Sums of squares for a spin-½ chain with XZX and XX terms

Each site n ∈ ℤ has a spin ½, with Pauli matrices Xₙ, Yₙ, Zₙ, and

H = Σₙ [XₙZₙ₊₁Xₙ₊₂ + 0.5 XₙXₙ₊₁].

Bound the ground-state energy per site, e, by writing H as a constant plus squares.

Bounds are rounded outwards (lower ones down, upper ones up), but values after ≈ are rounded to the nearest. Gaps come from the printed numbers, unless stated otherwise.

Term by term, e ≥ −1.5. Anticommuting terms do better: (X₁Z₂X₃ + 0.5X₁X₂)² = 1.25, so e ≥ −√1.25 ≥ −1.119.

A square A†A has a nonnegative mean, and a Pauli string's lies in [−1, 1]. Write ≃ for equality once summed over translates.
A = 12 + Z₁ + 3X₁X₂ + 3iX₁Y₂ + 12X₁Z₂X₃ has A†A = 307 + 24Z₁ − 18Z₂ + 72X₁X₂ − 6Y₁Y₂ + 72X₂X₃ + 288X₁Z₂X₃ ≃ 307 + 6Z₁ + 144X₁X₂ − 6Y₁Y₂ + 288X₁Z₂X₃.
The summand of H is then ≃ (1/288) A†A − 307/288 − (1/48) Z₁ + (1/48) Y₁Y₂, so e ≥ −307/288 − 1/48 − 1/48 = −319/288 ≈ −1.1076.

A better choice:
B = 9 + 4X₂X₃ + 2iY₂X₃ − 2iY₃X₄ + 8X₁Z₂X₃ has B†B = 169 − 16Z₂ + 32X₁X₂ + 72X₂X₃ + 144X₁Z₂X₃ + 16X₂Z₃X₄ + 32X₁Z₂Z₃X₄ ≃ 169 − 16Z₁ + 104X₁X₂ + 160X₁Z₂X₃ + 32X₁Z₂Z₃X₄.
C = 10X₁ − iY₁ + 3X₂ + 9Z₂X₃ − 2Z₂Z₃X₄ has C†C = 195 + 20Z₁ + 60X₁X₂ + 180X₁Z₂X₃ − 40X₁Z₂Z₃X₄.
The summand of H is then ≃ 0.00329 B†B + 0.00263 C†C − 1.06886 + 0.00004 Z₁ + 0.00004 X₁X₂ + 0.0002 X₁Z₂X₃ − 0.00008 X₁Z₂Z₃X₄, so e ≥ −1.06886 − 0.00004 − 0.00004 − 0.0002 − 0.00008 = −1.06922.

Matrix-product states of bond dimension χ give e ≤ −1.06347 (χ = 2) and −1.063544 (χ = 4 to 32). From its unrounded means, the best has ⟨B†B⟩ = 0.367 and ⟨C†C⟩ = 1.645. With their weights these contribute 0.00121 + 0.00433 = 0.00554 to its excess of about 0.00568 over −1.06922, and the leftover strings the rest. The best product state found has −0.758076, which puts the correlation energy at about 0.305468. Gaps to −1.063544 below are fractions of that.

A semidefinite program finds the best squares built from all strings, of limited length, in a window of sites, with leftover terms of H bounded by their size:

most factors | most sites spanned | window | strings | e ≥ | gap | time
1 | 1 | 4 | 13 | −1.5 | 143% | 0.01 s
1 | 1 | 12 | 37 | −1.5 | 143% | 0.01 s
2 | 2 | 4 | 40 | −1.0679 | 1.4% | 0.01 s
2 | 2 | 10 | 112 | −1.06440 | 0.28% | 0.08 s
2 | 3 | 6 | 100 | −1.06412 | 0.19% | 0.07 s
3 | 3 | 4 | 112 | −1.0679 | 1.4% | 0.05 s
3 | 3 | 6 | 208 | −1.06412 | 0.19% | 0.4 s
2 | 3 | 10 | 184 | −1.06378 | 0.077% | 0.3 s
3 | 3 | 8 | 304 | −1.063636 | 0.030% | 2 s
3 | 4 | 6 | 397 | −1.06412 | 0.19% | 2 s

So −1.063636 ≤ e ≤ −1.063544. The lower bound comes from the row (3, 3, 8), by a separate certificate that is not printed. The row (2, 3, 10) falls from −1.06378 to −1.06404 when the squares may not use XₙYₙ₊₁ anywhere, −1.06404 without YₙXₙ₊₁, −1.06382 without Xₙ and −1.06380 without XₙXₙ₊₁. Dropping ZₙXₙ₊₁, XₙZₙ₊₁, YₙZₙ₊₁ or ZₙYₙ₊₁ alone widens its unrounded gap by under 1%. Other strings, which it uses no more than these, were not tested.

uncertified mean | best row's optimum | trial state
XₙZₙ₊₁Xₙ₊₂ | −0.934 | −0.934
XₙXₙ₊₁ | −0.260 | −0.259
Zₙ | −0.037 | −0.033
XₙZₙ₊₁Zₙ₊₂Xₙ₊₃ | 0.225 | 0.225